Two-electron density-matrix bounds for carbon disulfide (CS₂) with S1–C–S2 at 90°, (12e, 10o)

The model geometry is linear, with these bond lengths in Å: each C–S 1.56. From there the angle S1–C–S2 is set to 90°. H is the Coulomb Hamiltonian of 12 electrons in the 10 natural orbitals of a ¹A₁ CASSCF/cc-pVDZ solution, with 13 inner orbitals (6 a₁, 1 a₂, 1 b₁, 5 b₂) kept full. This finite model is defined by its integrals in double precision, and its lower bounds say nothing about the continuum.

Orbitals (C2v labels; main atomic weights):
1 (a₁): on C; C 2s 58%, C 2p 22%
2 (a₁): σ(C–S); S 3p 48%, C 2p 43%
3 (b₁): π(C–S); S 3p 70%, C 2p 28%
4 (b₂): σ(C–S); S 3p 58%, C 2p 40%
5 (a₂): nonbonding π; S 3p 100%
6 (a₁): nonbonding; S 3p 88%
7 (b₂): in-plane π*(C–S); S 3p 93%
8 (b₁): π*(C–S); C 2p 66%, S 3p 28%
9 (a₁): σ*(C–S); S 3p 39%, C 2s 24%, C 2p 21%
10 (b₂): σ*(C–S); C 2p 41%, S 3p 38%

The determinant Φ with occupations |2222220000⟩ lies at −832.7599 hartree. E is H's lowest singlet eigenvalue, in millihartree (mEh) from there, and −E will be called the correlation energy. How closely does each positivity condition bound E, and what does it forbid?

Energy bounds are rounded outwards (lower ones down, upper ones up). The gaps and percentages that follow come from the printed numbers, and are rounded down where marked ≥.

⟨H⟩ is linear in the one- and two-electron density matrices (the moments), so its minimum under conditions that every state obeys is a lower bound, here certified in interval arithmetic. The minimizing moments are called the optimum. With annihilators a, occupations n = a†a and their total N, ⟨B†B⟩ ≥ 0 for any linear combination B of monomials aa (D), a†a† (Q) or a†a (G). For aaa (T1) or a†aa (T2), the three-electron terms cancel in ⟨B†B + BB†⟩ ≥ 0. The moments are spin-invariant, and obey the sum rules ⟨X(N − 12)⟩ = ⟨XS_z⟩ = 0 for X = 1 or a†a. So the 12 electrons form 21 singlet and 45 triplet pairs, and the 8 holes 10 and 18. The 737 distinct moments fill blocks of these sizes.
operators | A₁ | A₂ | B₁ | B₂
D, Q, spin 0 | 20 | 10 | 11 | 14
D, Q, spin 1 | 10 | 10 | 11 | 14
G, spin 0 | 30 | 20 | 22 | 28
G, spin 1 | 30 | 20 | 22 | 28
T1, spin 1/2 | 88 | 77 | 78 | 87
T1, spin 3/2 | 26 | 34 | 30 | 30
T2, spin 1/2 | 268 | 232 | 236 | 264
T2, spin 3/2 | 114 | 111 | 108 | 117

H couples Φ by V = 118 mEh to a function with occupations |2222202000⟩ that lies Δ = 400 above it, so those two alone reach about Δ/2 − √(V² + Δ²/4) = −32. Full CI (3,564 ¹A₁ functions) gives a state Ψ with the leading weights |2222220000⟩ 0.887, |2222202000⟩ 0.042, |2222111100⟩ 0.018, |2211220101⟩ 0.0047, |2112220110⟩ 0.0046, |2202220200⟩ 0.0038 and occupations 1.989, 1.978, 1.978, 1.974, 1.963, 1.882, 0.125, 0.062, 0.025, 0.023. Ψ proves E ≤ −118.509 and is numerically exact, so a lower bound's gap to that is its own slack. Among cheaper upper bounds, CISD (95 functions) gives −107.4, CISDT (465 functions) gives −110.8 and CISDTQ (1,427 functions) gives −117.97.

In the ladder, Pauli caps each spin orbital at one electron. An eigenvalue is the least value of a condition's mean square over B with coefficients of norm 1, and the last column has those below −10⁻⁵ of the next two conditions, at each optimum.
conditions | E ≥ | gap | gap over −E | seconds | eigenvalues
D | −7721 | 7602.491 | 6415% | 0.2 | Q −4.7, G −28
D+Pauli | −5753 | 5634.491 | 4754% | 0.2 | Q −1.0, G −8.3
DQ | −1024 | 905.491 | 764% | 0.2 | G −1.7, T1 −0.41
DG | −171.1 | 52.591 | 44% | 0.3 | Q −0.15, T1 −0.14
DQG | −141.5 | 22.991 | 19% | 0.3 | T1 −0.0097, T2 −0.018
DQG+T1 | −132.43 | 13.921 | 12% | 1.0 | T2 −0.0095
DQG+T2 | −119.733 | 1.224 | 1.0% | 7.6 | –
DQG+T1+T2 | −119.733 | 1.224 | 1.0% | 9.4 | –

D alone lets orbital 4 [σ(C–S)] hold 5.59 electrons, and Pauli closes 26% of the D gap.

The D+Pauli optimum violates Q, for example on orbitals 1 [on C] and 4 [σ(C–S)]. For B = a†₁↑a†₄↓, B†B = (1−n₁↑)(1−n₄↓) = 1 − n₁↑ − n₄↓ + n₁↑n₄↓ has the rounded mean 0.000 in Ψ, but −0.831 in that optimum. In all, Q closes 84% of the D+Pauli gap. Imposing this inequality alone gives E ≥ −5667, or 1.8% of the gain from Q. All of Q on these 2 orbitals gives E ≥ −5582, or 3.6% of that gain.

The DQ optimum violates G, for example on orbitals 5 [nonbonding π], 8 [π*(C–S)] and 9, 10 [σ*(C–S)]. Take B₁ = a†₅↑a₁₀↑ and B₂ = a†₈↓a₉↓.
rounded mean of | Ψ | DQ
B₁†B₁ = (1−n₅↑)n₁₀↑ = n₁₀↑ − n₅↑n₁₀↑ | 0.001 | −0.075
B₂†B₂ = (1−n₈↓)n₉↓ = n₉↓ − n₈↓n₉↓ | 0.011 | −0.077
B₁†B₂ = a†₁₀↑a₅↑a†₈↓a₉↓ = −a†₈↓a†₁₀↑a₉↓a₅↑ | 0.000 | −0.262
The last column's −0.077 for B₂ is already impossible, and the cross term makes it worse. For B = B₁ + B₂, ⟨B†B⟩ = −0.075 − 0.077 − 2×0.262 = −0.676, against 0.012 in Ψ. In all, G closes 97% of the DQ gap. Imposing this 2×2 block alone gives E ≥ −1019, or 0.6% of the gain from G. All of G on these 4 orbitals gives E ≥ −996, or 3.2% of that gain.

The DG optimum violates Q, for example on orbital 5 [nonbonding π]. For B = a†₅↑a†₅↓, B†B = (1−n₅↑)(1−n₅↓) = 1 − n₅↑ − n₅↓ + n₅↑n₅↓ has the mean 0.007 in Ψ, but −0.023 in that optimum. In all, Q closes 56% of the DG gap. Imposing this inequality alone gives E ≥ −170.7, or 1.4% of the gain from Q.

The DQG optimum violates T1, for example on orbitals 2, 4 [σ(C–S)] and 9 [σ*(C–S)]. For B = a₉↑a₄↑a₂↑ (braces are anticommutators), {B†, B} = n₂↑n₄↑n₉↑ + (1−n₂↑)(1−n₄↑)(1−n₉↑) = 1 − n₂↑ − n₄↑ − n₉↑ + n₂↑n₄↑ + n₂↑n₉↑ + n₄↑n₉↑ has the mean 0.0009 in Ψ, but −0.0018 in that optimum. In all, T1 closes 39% of the DQG gap. Imposing this inequality alone gains next to nothing. All of T1 on these 3 orbitals gains next to nothing.

The DQG optimum violates T2, for example on orbitals 1 [on C], 6 [nonbonding] and 7 [in-plane π*(C–S)]. Take B₁ = a†₁↓a₇↑a₆↑ and B₂ = a†₁↓a₇↑a₁↑.
rounded mean of | Ψ | DQG
{B₁†, B₁} = (1−n₁↓)n₆↑n₇↑ + n₁↓(1−n₆↑)(1−n₇↑) = n₁↓ − n₁↓n₆↑ − n₁↓n₇↑ + n₆↑n₇↑ | 0.0018 | 0.0034
{B₂†, B₂} = n₁↑(1−n₁↓)n₇↑ + (1−n₁↑)n₁↓(1−n₇↑) | 0.0014 | −0.0007
{B₁†, B₂} = [(1−n₁↓)n₇↑ − n₁↓(1−n₇↑)]a†₆↑a₁↑ = −(n₁↓ − n₇↑)a†₆↑a₁↑ | 0.0001 | −0.0033
The last column's −0.0007 for B₂ is already impossible, and the cross term makes it worse. For B = B₁ + B₂, ⟨B†B + BB†⟩ = 0.0034 − 0.0007 − 2×0.0033 = −0.0039, against 0.0034 in Ψ. In all, T2 closes 95% of the DQG gap. Imposing this 2×2 block alone gains next to nothing. All of T2 on these 3 orbitals gains next to nothing.

The DQG+T1 optimum violates T2, for example on orbitals 3 [π(C–S)], 6 [nonbonding], 7 [in-plane π*(C–S)] and 8 [π*(C–S)]. Take B₁ = a†₈↓a₈↑a₇↑, B₂ = a†₆↓a₇↑a₆↑ and B₃ = a†₃↓a₇↑a₃↑.
rounded mean of | Ψ | DQG+T1
{B₁†, B₁} = n₇↑n₈↑(1−n₈↓) + (1−n₇↑)(1−n₈↑)n₈↓ = n₈↓ + n₇↑n₈↑ − n₇↑n₈↓ − n₈↑n₈↓ | 0.0128 | 0.0067
{B₂†, B₂} = n₆↑(1−n₆↓)n₇↑ + (1−n₆↑)n₆↓(1−n₇↑) | 0.0030 | 0.0046
{B₃†, B₃} = n₃↑(1−n₃↓)n₇↑ + (1−n₃↑)n₃↓(1−n₇↑) | 0.0066 | 0.0042
{B₁†, B₂} = −[n₇↑ + (1−n₇↑)]a†₆↓a†₈↑a₈↓a₆↑ = −a†₆↓a†₈↑a₈↓a₆↑ | −0.0028 | −0.0061
{B₁†, B₃} = −[n₇↑ + (1−n₇↑)]a†₃↓a†₈↑a₈↓a₃↑ = −a†₃↓a†₈↑a₈↓a₃↑ | 0.0056 | 0.0059
{B₂†, B₃} = [n₇↑ + (1−n₇↑)]a†₃↓a†₆↑a₆↓a₃↑ = a†₃↓a†₆↑a₆↓a₃↑ | 0.0000 | 0.0005
For B = B₁ + B₂ − B₃, the last column gives ⟨B†B + BB†⟩ = 0.0067 + 0.0046 + 0.0042 − 2×0.0061 − 2×0.0059 − 2×0.0005 = −0.0095, against 0.0056 in Ψ. In all, T2 closes 91% of the DQG+T1 gap. Imposing this 3×3 block alone gives E ≥ −132.32, or 0.9% of the gain from T2. All of T2 on these 4 orbitals gives E ≥ −132.30, or 1.0% of that gain.

The optima's moments, here and above, are uncertified. In this selection, n with no arrow counts both spins, and S is an orbital's spin.
rounded mean of | Ψ | DQG+T1+T2 | DQG+T1 | DQG | DQ
n₁ | 1.989 | 1.988 | 1.979 | 1.974 | 1.537
n₂ | 1.978 | 1.977 | 1.970 | 1.967 | 1.661
n₃ | 1.978 | 1.977 | 1.971 | 1.967 | 1.569
n₄ | 1.974 | 1.973 | 1.969 | 1.967 | 1.552
n₅ | 1.963 | 1.960 | 1.943 | 1.942 | 1.379
n₆ | 1.882 | 1.878 | 1.858 | 1.850 | 1.670
n₇ | 0.125 | 0.130 | 0.173 | 0.191 | 0.987
n₈ | 0.062 | 0.067 | 0.077 | 0.076 | 0.699
n₉ | 0.025 | 0.026 | 0.031 | 0.033 | 0.436
n₁₀ | 0.023 | 0.024 | 0.030 | 0.034 | 0.508
a†₇↑a†₇↓a₆↓a₆↑ | −0.201 | −0.203 | −0.220 | −0.224 | −0.060
a†₈↑a†₈↓a₃↓a₃↑ | −0.062 | −0.063 | −0.074 | −0.080 | −0.135
a†₈↑a†₈↓a₅↓a₅↑ | −0.057 | −0.059 | −0.077 | −0.085 | −0.195
S₆·S₇ | −0.016 | −0.015 | −0.016 | −0.016 | 0.003
S₅·S₈ | −0.015 | −0.016 | −0.014 | −0.013 | 0.174

So −119.733 ≤ E ≤ −118.509. CISD provably holds at least 107.4/141.5 ≥ 75.9% of the correlation energy by DQG, and 107.4/119.733 ≥ 89.6% by DQG+T1+T2.